Two coupled potential curves

(a) A particle on the line with two internal states has H = −d²/dx² + [[V₁, C], [C, V₂]] (ħ²/2m = 1), with V₁ = x² + 4x, V₂ = 4x² − 2x and C = x. Enclose its lowest energy E₀.
(b) As in (a), with V₂ = 4x² − 2x + 1.

Bounds are rounded outwards (lower ones down, upper ones up). Gaps and percentages come from the rounded numbers as printed.

(a) Each channel obeys −d²/dx² ≥ W′ − W² with a W of its own. So with Uᵢ = Vᵢ + Wᵢ′ − Wᵢ², H ≥ E if U₁ > E and (U₁ − E)(U₂ − E) ≥ C² everywhere.

Take W₁ = W₂ = 3x/4 + 3/2, and E = −55/16. Then
  U₁ − E = 7x²/16 + 7x/4 + 31/16 = (7/16)(x + 2)² + 3/16
  U₂ − E = 55x²/16 − 17x/4 + 31/16
  (U₁ − E)(U₂ − E) − C² = 385x⁴/256 + 133x³/32 − 119x²/128 − 155x/32 + 961/256 = (385/256)(x² + 76x/55 − 7/5)² + (721/1760)(x + 858/721)² + 5217/23072
so E₀ ≥ −55/16 = −3.4375.

Upper bound. Put exp(−a(x − bᵢ)²/2) in channel i, with overlap exp(−a(b₁ − b₂)²/4). For a = 1, b₁ = −2 and b₂ = −2, the channels' energies are 1/2 + 1/2 − 4 = −3 and 1/2 + 2 + 20 = 45/2, and their coupling is −2. So E₀ ≤ 39/4 − √((51/4)² + 4) = 39/4 − √2665/4 < −3.1559.

So −3.4375 ≤ E₀ ≤ −3.1559, a gap of 28% of the height above the lower adiabatic curve's minimum (1.01). Numerically (uncertified) E₀ ≈ −3.15994. On the same scale the lower bound misses it by 27%, and the upper by 0.40%.

(b) Take W₁ = W₂ = 13x/16 + 13/8, and E = −17/5. Then
  U₁ − E = 87x²/256 + 87x/64 + 503/320 = (87/256)(x + 2)² + 17/80
  U₂ − E = 855x²/256 − 297x/64 + 823/320
  (U₁ − E)(U₂ − E) − C² = 74385x⁴/65536 + 24273x³/8192 − 48517x²/40960 − 7779x/2048 + 413969/102400 = (x + 2)²[(74385/65536)(x − 66/95)² + 5469/194560] + (1/128)(x + 66/5)² + 2417/6400
so E₀ ≥ −17/5 = −3.4.

For a = 1, b₁ = −2 and b₂ = −2, the channels' energies are 1/2 + 1/2 − 4 = −3 and 1/2 + 2 + 21 = 47/2, and their coupling is −2. So E₀ ≤ 41/4 − √((53/4)² + 4) = 41/4 − 13√17/4 < −3.150.

So −3.400 ≤ E₀ ≤ −3.150, a gap of 25% of the height above the lower adiabatic curve's minimum (1.01). Numerically (uncertified) E₀ ≈ −3.1532. On the same scale the lower bound misses it by 24%, and the upper by 0.32%.